A ladder of bounds on the lowest ¹Σg⁺, ³Σu⁺ and ¹Σu⁺ levels of two electrons on charges 1, 3/2 and 1 (line, R = 1.25 bohr)

Two electrons move in the continuum around fixed point charges: X(1), X(2) and X(3) lie on a line in that order, with spacing R, where R = 1.25. In atomic units Ĥ = h₁ + h₂ + 1/r₁₂, with h = −∇²/2 − 1/r_X(1) − (3/2)/r_X(2) − 1/r_X(3). Energies omit the Coulomb energy among the centres, 2·(3/2)/1.25 + 1/2.5 = 2.8. The point group is D∞h, of whose rotations about the z axis only multiples of 45° are used to sort the states. In each of the sectors ¹Σg⁺ (totally symmetric), ³Σu⁺ (transforming like z) and ¹Σu⁺, the levels are E₀ ≤ E₁ ≤ …, with each multiplet counted once. Enclose E₀.

Bounds are rounded outwards (lower ones and ρ down, upper ones up). Percentage gaps come from the printed numbers.

The simplest bound unites the centres. With the hydrogen-like g_A = −∇²/2 − 3.5/r_A, h = (2/7)g_X(1) + (3/7)g_X(2) + (2/7)g_X(3), so dropping the repulsion and filling each g's shells gives at least −12.25 for singlets (1s²) and −7.65625 for triplets (1s 2s). The states of h below −0.3 are counted by the eigenvalues above 1 of its Birman–Schwinger kernel. Expanding that in 1518 Sturmians, with a bound on the rest, shows that eigenvalue number 31 is at most 0.945, so there are only 30: 6×σg + 4×σu + 4×πu + 2×πg + 2×δg + δu + φu. Gaussian orbitals |i⟩ approximate those, and 3×σg + πg + δg + 2×πu + 2×σu more allow for correlation. Bounds on their residuals prove h ≥ Σ eᵢ|i⟩⟨i| − 0.3(1 − P), where P projects on all 43. These are the main ones used below, with their radius about the centre of charge, their mean inverse distance from each kind of centre (which shows where they sit) and their e:

orbital | √⟨r²⟩ | ⟨1/r_X(1)⟩ | ⟨1/r_X(2)⟩ | e
1σg | 1.02 | 0.83 | 1.59 | −2.6997
1σu | 1.68 | 0.93 | 0.74 | −1.6772
2σg | 2.42 | 0.58 | 0.77 | −1.1083
3σg | 2.9 | 0.50 | 0.44 | −0.7976
2σu | 4.0 | 0.36 | 0.34 | −0.6817
3σu | 5.1 | 0.24 | 0.24 | −0.3994
4σu | 7.2 | 0.20 | 0.20 | −0.3784

¹Σg⁺ has 9·10/2 (σg⊗σg) + 6·7/2 (σu⊗σu) + 6·7/2 (πu⊗πu) + 3·4/2 (πg⊗πg) + 3·4/2 (δg⊗δg) + 1·2/2 (δu⊗δu) + 1·2/2 (φu⊗φu) = 101 configurations. ³Σu⁺ has 9·6 (σg⊗σu) + 6·3 (πu⊗πg) + 3·1 (δg⊗δu) = 75 configurations. ¹Σu⁺ has 9·6 (σg⊗σu) + 6·3 (πu⊗πg) + 3·1 (δg⊗δu) = 75 configurations. Without repulsion a configuration has its bare energy, the sum of its e. A state with an electron outside P is only known to lie above −2.6997 − 0.3 = −2.9997, a ceiling on every bound from these orbitals. Bazley's projection restores part of the repulsion: by Cauchy–Schwarz, 1/r₁₂ is at least the operator that is (Q r₁₂ Q)⁻¹ on a set Q of configurations and 0 elsewhere, so that replacement lowers every level.

Alone in Q, a configuration is lifted by 1/⟨r₁₂⟩, which is less than its true ⟨1/r₁₂⟩, while the others stay at their bare energies. The lowest few are:

sector | configuration | bare | ⟨r₁₂⟩ | bare + 1/⟨r₁₂⟩ | ⟨1/r₁₂⟩
¹Σg⁺ | (1σg)² | −2.6997 − 2.6997 = −5.3994 | 1.302 | −4.63 | 1.02
¹Σg⁺ | 1σg 2σg | −2.6997 − 1.1083 = −3.8080 | 2.352 | −3.38 | 0.660
¹Σg⁺ | 1σg 3σg | −2.6997 − 0.7976 = −3.4973 | 2.825 | −3.14 | 0.449
¹Σg⁺ | (1σu)² | −1.6772 − 1.6772 = −3.3544 | 2.128 | −2.88 | 0.673
³Σu⁺ | 1σg 1σu | −2.6997 − 1.6772 = −4.3769 | 2.056 | −3.89 | 0.564
³Σu⁺ | 1σg 2σu | −2.6997 − 0.6817 = −3.3814 | 3.844 | −3.12 | 0.312
³Σu⁺ | 1σg 3σu | −2.6997 − 0.3994 = −3.0991 | 4.923 | −2.90 | 0.235
³Σu⁺ | 1σg 4σu | −2.6997 − 0.3784 = −3.0781 | 6.828 | −2.93 | 0.186
¹Σu⁺ | 1σg 1σu | −2.6997 − 1.6772 = −4.3769 | 1.556 | −3.73 | 0.841
¹Σu⁺ | 1σg 2σu | −2.6997 − 0.6817 = −3.3814 | 3.820 | −3.12 | 0.349
¹Σu⁺ | 1σg 3σu | −2.6997 − 0.3994 = −3.0991 | 4.922 | −2.90 | 0.236
¹Σu⁺ | 1σg 4σu | −2.6997 − 0.3784 = −3.0781 | 6.820 | −2.93 | 0.199

With Q made of all configurations of the lowest orbitals (31 s in all), each sector's first two levels are bounded as follows:

orbitals | size of Q in ¹Σg⁺ | E₀ ≥ | E₁ ≥ | size of Q in ³Σu⁺ | E₀ ≥ | E₁ ≥ | size of Q in ¹Σu⁺ | E₀ ≥ | E₁ ≥
1 | 1 | −4.6313 | −3.8080 | 0 | −4.3769 | −3.3814 | 0 | −4.3769 | −3.3814
2 | 2 | −4.6185 | −3.8080 | 1 | −3.8906 | −3.3814 | 1 | −3.7344 | −3.3814
4 | 3 | −4.6125 | −3.8080 | 1 | −3.8906 | −3.3814 | 1 | −3.7344 | −3.3814
5 | 5 | −4.5863 | −3.4973 | 2 | −3.8750 | −3.3814 | 2 | −3.7329 | −3.3814
8 | 9 | −4.5857 | −3.3396 | 4 | −3.8731 | −3.3814 | 4 | −3.7231 | −3.3814
13 | 14 | −4.5815 | −3.3370 | 8 | −3.8669 | −3.1139 | 8 | −3.7112 | −3.0994
18 | 29 | −4.5763 | −3.3286 | 18 | −3.8652 | −3.1115 | 18 | −3.7093 | −3.0973
30 | 49 | −4.5726 | −3.3249 | 34 | −3.8628 | −3.1091 | 34 | −3.7048 | −3.0954
37 | 67 | −4.5640 | −3.3228 | 46 | −3.8602 | −3.1075 | 46 | −3.6896 | −3.0920
43 | 101 | −4.5235 | −3.2905 | 75 | −3.8443 | −3.1006 | 75 | −3.6608 | −3.0811

For a normalized ψ of K symmetrized correlated Gaussians, λ = ⟨Ĥ⟩ is an upper bound and r = (Ĥ − λ)ψ is the residual. If λ < ρ ≤ E₁, then (Ĥ − E₀)(Ĥ − ρ) ≥ 0, which gives Temple's E₀ ≥ λ − ‖r‖²/(ρ − λ). Even with half its kinetic energy, h is certified to stay above −4. So with T the electrons' kinetic energy and any s > 0, Ĥ + c ≥ (T + s)/2 for c = 8 + s/2. Dividing the product by Ĥ + c discounts the residual's short wavelengths, and gives the weighted bound E₀ ≥ λ − μ(ρ + c)/(ρ − λ) for a certified μ ≥ 2⟨r|(T + s)⁻¹|r⟩. Both norms are rounded up far enough to cover the rounding of λ.

¹Σg⁺ has ρ = −3.291, s = 2 and c = 9:

K | λ | ‖r‖² | μ | Temple's bound | weighted bound | seconds
4 | −4.461 | 2.05 | 0.0578 | −6.22 | −4.744 | 0.2
8 | −4.4791 | 1.31 | 0.0175 | −5.59 | −4.5632 | 0.5
16 | −4.4852 | 0.653 | 0.00355 | −5.033 | −4.5022 | 1.3
32 | −4.48648 | 0.266 | 0.000475 | −4.709 | −4.48875 | 2.8
64 | −4.486660 | 0.107 | 3.52×10⁻⁵ | −4.5762 | −4.486829 | 7.5
128 | −4.4866726 | 0.0408 | 2.90×10⁻⁶ | −4.5208 | −4.4866865 | 23
256 | −4.48667358 | 0.0226 | 3.90×10⁻⁷ | −4.5056 | −4.48667545 | 83

In the last row ρ − λ = 1.19567358, so the weighted bound subtracts 3.90×10⁻⁷·5.709/1.19567358 ≤ 0.00000187.

³Σu⁺ has ρ = −3.101, s = 2 and c = 9:

K | λ | ‖r‖² | μ | Temple's bound | weighted bound | seconds
4 | −3.807 | 1.64 | 0.0607 | −6.13 | −4.315 | 0.3
8 | −3.830 | 1.05 | 0.0174 | −5.28 | −3.971 | 0.5
16 | −3.8372 | 0.600 | 0.00404 | −4.653 | −3.8696 | 1.2
32 | −3.83886 | 0.250 | 0.000430 | −4.178 | −3.84230 | 2.6
64 | −3.839022 | 0.0902 | 3.50×10⁻⁵ | −3.962 | −3.839302 | 7.2
128 | −3.8390346 | 0.0352 | 2.60×10⁻⁶ | −3.8868 | −3.8390554 | 23
256 | −3.83903542 | 0.0170 | 3.93×10⁻⁷ | −3.8621 | −3.83903857 | 85

In the last row ρ − λ = 0.73803542, so the weighted bound subtracts 3.93×10⁻⁷·5.899/0.73803542 ≤ 0.00000315.

¹Σu⁺ has ρ = −3.082, s = 2 and c = 9:

K | λ | ‖r‖² | μ | Temple's bound | weighted bound | seconds
4 | −3.590 | 1.95 | 0.0855 | −7.43 | −4.587 | 0.2
8 | −3.620 | 1.40 | 0.0313 | −6.23 | −3.965 | 0.5
16 | −3.6323 | 0.761 | 0.00559 | −5.02 | −3.6925 | 1.1
32 | −3.63456 | 0.293 | 0.000844 | −4.165 | −3.64360 | 2.5
64 | −3.634880 | 0.132 | 6.86×10⁻⁵ | −3.874 | −3.635615 | 7.0
128 | −3.6349050 | 0.0448 | 5.21×10⁻⁶ | −3.7160 | −3.6349608 | 22
256 | −3.63490674 | 0.0225 | 6.70×10⁻⁷ | −3.6757 | −3.63491392 | 84

In the last row ρ − λ = 0.55290674, so the weighted bound subtracts 6.70×10⁻⁷·5.918/0.55290674 ≤ 0.00000718.

Here are the lower bounds together. In brackets is each one's gap to the best upper bound, relative to the ionization energy (the ion's ground energy, from a separate trial function, less this level's upper bound: −2.699 + 4.486 = 1.787 for ¹Σg⁺, −2.699 + 3.839 = 1.140 for ³Σu⁺, −2.699 + 3.634 = 0.935 for ¹Σu⁺).

method | ¹Σg⁺ | ³Σu⁺ | ¹Σu⁺
united centres | −12.25 (434%) | −7.657 (335%) | −12.25 (921%)
bare | −5.3994 (51%) | −4.3769 (47%) | −4.3769 (79%)
Bazley, one configuration | −4.6313 (8.1%) | −3.8906 (4.5%) | −3.7344 (11%)
Bazley, 43 orbitals | −4.5235 (2.1%) | −3.8443 (0.46%) | −3.6608 (2.8%)
Temple | −4.5056 (1.1%) | −3.8621 (2.0%) | −3.6757 (4.4%)
weighted | −4.48667545 (0.00010%) | −3.83903857 (0.00028%) | −3.63491392 (0.00077%)
E₀ ∈ | [−4.48667545, −4.48667358] | [−3.83903857, −3.83903542] | [−3.63491392, −3.63490674]

³Σu⁺ − ¹Σg⁺ is in [0.64763501, 0.64764003], and the first row whose bound on ³Σu⁺ proves that order is "bare". ¹Σu⁺ − ¹Σg⁺ is in [0.85175966, 0.85176871], and the first row whose bound on ¹Σu⁺ proves that order is "bare". Adding 2.8 for the centres puts ¹Σg⁺ below −1.686, at least 0.061 below separated centres with one 1s electron on a charge 3/2 and one 1s electron on a charge 1 (−9/8 − 1/2 = −1.625), which is not the only way to break up. Adding 2.8 for the centres puts ³Σu⁺ above −1.040, at least 0.585 above separated centres with one 1s electron on a charge 3/2 and one 1s electron on a charge 1. The lowest triplet is ³Σu⁺, as the same methods give ³Πu ≥ −3.3851, ³Σg⁺ ≥ −3.3737, ³Πg ≥ −3.0638 and at least −3.0279 in every other sector. The last trial functions have these means, which are not bounds (Σ runs over the electrons, and equivalent centres are averaged):

state | kinetic energy | r₁₂ | 1/r₁₂ | Σ1/r_X(1) | Σ1/r_X(2)
¹Σg⁺ | 2.167 | 1.59 | 0.809 | 1.649 | 2.777
³Σu⁺ | 2.348 | 2.26 | 0.511 | 1.715 | 2.179
¹Σu⁺ | 2.268 | 1.97 | 0.647 | 1.594 | 2.241